Rabi model with a Kerr term: bounds on ⟨a†a⟩

A doublet (σz = ±1, σ₊ = σ₋† = |↑⟩⟨↓|) couples to an untruncated oscillator a. In units of a's quantum,
H = a†a + 1.5σz + 0.5a†²a² + 1.5(a + a†)(σ₊ + σ₋).
Enclose ⟨a†a⟩ in the lowest of the states that H connects to |0,↓⟩ (no quanta).

Bounds are rounded outwards (lower ones down, upper ones up), and pivots are rounded down. Widths come from the printed numbers.

aσ₊ annihilates |0,↓⟩, and a†σ₊ and a†σ₋ alternately generate |0,↓⟩, |1,↑⟩, |2,↓⟩, |3,↑⟩, |4,↓⟩, …. In this chain d(n) = ⟨n|H|n⟩ and β(n) = ⟨n−1|H|n⟩², counting sites from 0.
|2j,↓⟩: d(2j) = 2j − 1.5 + 0.5(2j)(2j−1) = 2j² + j − 1.5, β(2j) = 2.25(2j).
|2j+1,↑⟩: d(2j+1) = (2j+1) + 1.5 + 0.5(2j+1)(2j) = 2j² + 3j + 2.5, β(2j+1) = 2.25(2j+1).
Thus d = −1.5, 2.5, 1.5, 7.5, 8.5, 16.5, 19.5, 29.5, … and β = 0, 2.25, 4.5, 6.75, 9, 11.25, 13.5, 15.75, ….

The lowest state is a trial state for H + εa†a, whose lowest level therefore obeys E(ε) ≤ E(0) + ε⟨a†a⟩. So E(0) is needed from above, and E(±ε) from below. The state ψ = (200, −94, 68, −20, 6, −1) has Σψ² = 53897 and Σdψ² = −60000 + 22090 + 6936 + 3000 + 306 + 16.5 = −27651.5, and the links subtract 2(18800√2.25 + 6392√4.5 + 1360√6.75 + 120√9 + 6√11.25) ≥ 91345.9, so ⟨H⟩ ≤ (−27651.5 − 91345.9)/53897 ≤ −2.2078. Its own value of a†a, (8836 + 9248 + 1200 + 144 + 5)/53897 ≈ 0.361, is no bound.

For ε = 0.05, d(2j) = 2j² + 1.1j − 1.5 and d(2j+1) = 2j² + 3.1j + 2.55. For any weight q > 0, a link can lower the energy by at most qψ(n)² + (β/q)ψ(n−1)², by a completed square. So H ≥ diag R, with R(n) = d(n) − q(n) − β(n+1)/q(n+1) and q(0) = 0. The weights q(2j) = 2(2j) and q(2j+1) = 2(2j+1) give
R(2j) = 2j² + 1.1j − 1.5 − 2(2j) − 1.125 = 2j² − 2.9j − 2.625,
R(2j+1) = 2j² + 3.1j + 2.55 − 2(2j+1) − 1.125 = 2j² − 0.9j − 0.575.
Beyond site 5, R(n) ≥ R(6) = 6.675 ≥ x = −2.1906, so there the pivots of H − x, eliminated inwards by p(n) = d(n) − x − β(n+1)/p(n+1), are at least q(n). From q(6) = 12, rounding down:
p(5): 18.9406 − 13.5/12 → 17.8156
p(4): 10.8906 − 11.25/17.8156 → 10.2591
p(3): 9.8406 − 9/10.2591 → 8.9633
p(2): 3.7906 − 6.75/8.9633 → 3.0375
p(1): 4.7406 − 4.5/3.0375 → 3.2591
p(0): 0.6906 − 2.25/3.2591 → 0.0002
All are positive, so E(0.05) ≥ −2.1906.

For ε = −0.05, d(2j) = 2j² + 0.9j − 1.5 and d(2j+1) = 2j² + 2.9j + 2.45. The same q gives R(2j) = 2j² − 3.1j − 2.625 and R(2j+1) = 2j² − 1.1j − 0.675. Beyond site 5, R(n) ≥ R(6) = 6.075 ≥ x = −2.2268, and from q(6) = 12:
p(5): 18.4768 − 13.5/12 → 17.3518
p(4): 10.5268 − 11.25/17.3518 → 9.8784
p(3): 9.5768 − 9/9.8784 → 8.6657
p(2): 3.6268 − 6.75/8.6657 → 2.8478
p(1): 4.6768 − 4.5/2.8478 → 3.0966
p(0): 0.7268 − 2.25/3.0966 → 0.0001
So E(−0.05) ≥ −2.2268.

Hence ⟨a†a⟩ ≥ (−2.1906 + 2.2078)/0.05 = 0.344 and ⟨a†a⟩ ≤ (−2.2078 + 2.2268)/0.05 = 0.38. With more digits in the energies, and ⟨a†a⟩ ≈ 0.362 as the scale:
last site kept | ε | lower | upper | width/⟨a†a⟩
2 | ±0.1 | −0.50 | 1.31 | 5.0
2 | ±0.01 | −8.3 | 9.2 | 48
2 | ±0.001 | −87 | 88 | 483
5 | ±0.1 | 0.338 | 0.389 | 0.14
5 | ±0.01 | 0.356 | 0.367 | 0.030
5 | ±0.001 | 0.336 | 0.388 | 0.14
8 | ±0.1 | 0.338 | 0.389 | 0.14
8 | ±0.01 | 0.3592 | 0.3643 | 0.014
8 | ±0.001 | 0.36149 | 0.36200 | 0.0014

The curvature −E″(0) ≈ 0.50 adds about 0.50|ε| to the width at small ε, while errors in the energies are divided by |ε|. From the row with last site 8 and ε = ±0.001, 0.36149 ≤ ⟨a†a⟩ ≤ 0.36200.